Two electrons on a sphere around a magnetic monopole, between two solvable couplings

Two electrons on a sphere that is pierced evenly by six flux quanta have H = ½(π₁² + π₂²) + V, with V = 5/r along the chord r, for unit radius. For a radius of 5 bohr the energy is E/25 hartree. The π are kinetic momenta, every Landau level is kept, and there is no Zeeman term. E is the lowest level with total angular momentum 0, whose states are spatially symmetric.

Bounds are rounded outwards (lower ones down, upper ones up), and λ's fraction of the way between the solvable couplings is rounded down. Relative errors come from the printed numbers.

Write the state as f(r) times the free state in the lowest Landau level. On f, H = 3 + K + V, and means ⟨…⟩ have the weight r¹³ on [0, 2]. Here Krᵏ = ¼k(k + 14) rᵏ − k(k + 12) rᵏ⁻². With V = λ/r and ε = E − 3, f = Σcₖrᵏ needs k(k + 12)cₖ = λcₖ₋₁ + [¼(k − 2)(k + 12) − ε]cₖ₋₂, with c₀ = 1.

At λ = 0, f = 1 has ε = 0.

To end at degree 1 the series needs ε = 15/4, and then c₁ = (1/13)λ and c₂ = −15/112 + (1/364)λ². The largest zero of c₂, λ² = 195/4, λ ≈ 6.982120, gives the nodeless ground state f ≈ 1 + 0.5371r.

ε(λ) is concave, being a minimum of linear functions, and λ = 5 lies at least 0.71611 of the way from 0 to 6.982120, so ε ≥ 0.71611 × 15/4 ≥ 2.6854. The two exact states, used as trial states, give the tangents 5 × 0.538462 ≤ 2.69231 and 15/4 − 1.98212 × 0.535800 ≤ 2.68799, whose slopes are their means of 1/r.

At λ = 5 itself, take ε = 1.92, the best from a scan, and stop at degree 1, working with exact coefficients and rounding only for display:
f ≈ 1 + (5/13)r
(K + V − 1.92)f ≈ 0.003077 + 0.7038r.
Both are positive, so Barta gives ε ≥ 1.92.

⟨Krᵏ⟩ = 0 and ⟨r⟩ = 28/15 give ⟨r²⟩ = 7/2. So Barta's unrounded f has ⟨f²⟩ ≈ 2.9536, mean 1.92 + 0.7673957 and variance 0.0008804. The second level is 8 at λ = 0, and it rises with λ, so Temple subtracts 0.0008804/(8 − 2.6873957).

Against the estimate ε ≈ 2.68729052 from 14 powers:
method | ε | relative error
chord | ≥ 2.6854 | 0.070%
series of degree 1 | ≥ 1.92 | 29%
Temple | ≥ 2.687229 | 0.0023%
better tangent | ≤ 2.68799 | 0.026%
mean of Barta's f | ≤ 2.68740 | 0.0041%
Hence 5.687229 ≤ E ≤ 5.68740.